Stretching zero-point energy of HCuF⁻

Consider the 2 bonds of HCuF⁻, leaving out all other motion: 1 is Cu–F (1.853 Å, a = 1.93 Å⁻¹); 2 is Cu–H (1.508 Å, a = 1.59 Å⁻¹). With Δrᵢ a bond's extension and aᵢ its Morse parameter, let xᵢ = aᵢΔrᵢ ∈ ℝ, pᵢ = −i∂/∂xᵢ and yᵢ = 1 − exp(−xᵢ). Wilson's kinetic matrix and B3LYP/def2-TZVPPD force constants, rounded and without couplings under 0.4%, give symmetric matrices g and f. In cm⁻¹, H = p·gp + y·fy, with

p·gp = 4.3p₁² + 43p₂² − 1.6p₁p₂,
y·fy = 13900y₁² + 18300y₂² + 1100y₁y₂.

Bound its lowest eigenvalue E. All claims are about this model, not about experiment.

Bounds, including any figure marked "at least" or "at most", are rounded outwards (lower ones down, upper ones up); within lower bounds, ε and d·η/2 are rounded up, and the bonds' energies down. The percentages below come from the printed numbers.

Uncoupled, each bond would be a Morse oscillator with energy √(gᵢᵢfᵢᵢ) − gᵢᵢ/4, in all 243.4040 + 876.3238 = 1119.7278. Since |2gᵢⱼpᵢpⱼ| ≤ ε(gᵢᵢpᵢ² + gⱼⱼpⱼ²) for ε = |gᵢⱼ|/√(gᵢᵢgⱼⱼ), and likewise for f, paying for the cross terms leaves the shares (0.941, 0.941) of the gᵢᵢ and (0.965, 0.965) of the fᵢᵢ. So E ≥ 231.95 + 835.19 = 1067.14, and with one quantum in bond 1 the next level is at least 1524.99.

Completing a square with any vector field F(x) gives p·gp ≥ div F − F·g⁻¹F. Take F = N(y − η) for a matrix N with diagonal d, so that div F = Σdᵢ(1 − yᵢ), and put η = f⁻¹d/2. What remains is a quadratic form, and

E ≥ tr N − d·η/2 whenever f − Nᵀg⁻¹N ⪰ 0.

For N = diag(238.5, 880.4) that matrix has the pivots 626, 2.66, and E ≥ 1118.9 − 11.40. The choice N = √(gf) makes the matrix vanish. Its trace is half the sum of the harmonic frequencies 488.0, 1773.4, which before their rounding is at least 1130.7179. It has d = (243.82, 886.89) and η = (0.00782, 0.0240), whose unrounded values give d·η/2 ≤ 11.5949. A rounded version that passes the test exactly is N = [243.82, −10.86; 11.08, 886.89], which gives 1119.115.

From above, take the product of exp(−bᵢ(1 − mᵢ)xᵢ + bᵢyᵢ), with b = (56.86, 20.63) and means ⟨y⟩ = m = (0.00784, 0.024). Its energy is 554.190 (kinetic) + 554.156 (variances) + 11.602 (m·fm). Ritz's method multiplies it by polynomials in y. Each distance below is to the best opposite bound, 1119.126179 or 1119.126193, relative to the anharmonic correction 11.5949.

method | bound | distance | time
N diagonal | ≥ 1107.50 | 100% | 20 ms
N full (4 entries) | ≥ 1119.1230 | 0.028% | 3 ms
degree 0 (1 function) | ≤ 1119.95 | 7.1% | 10 ms
degree 2 (6 functions) | ≤ 1119.142 | 0.14% | 10 ms
degree 4 (15 functions) | ≤ 1119.126259 | 0.00069% | 10 ms
degree 6 (28 functions) | ≤ 1119.126193 | 0.00012% | 10 ms

Temple's inequality, with the variance 0.005383 at degree 6 and the next level's bound 1524.99, gives E ≥ 1119.126179. That beats the full N. So 1119.126179 ≤ E ≤ 1119.126193 for HCuF⁻, and the uncoupled value is too high by at least 0.60.

Relative to the diagonal, bonds 1 and 2 are coupled by −0.059 in g and 0.034 in f, and their y's have correlation −0.038 in the Ritz state. Ignoring it costs at most 12 from below (N diagonal) and at most 0.83 from above (a product).

For other masses, recalculate the full N, and the Ritz value at degree 6 with b and m adapted to the new g. A deuteron on bond 2 makes g₂₂ = 21.87 and 869.5311 ≤ E ≤ 869.5355.

Gaps and ratios use the printed bounds unless stated. Intermediate decimals and uncertified values are each rounded from full precision. The final lower bound is from Temple's inequality. The rounded N that is printed proves less.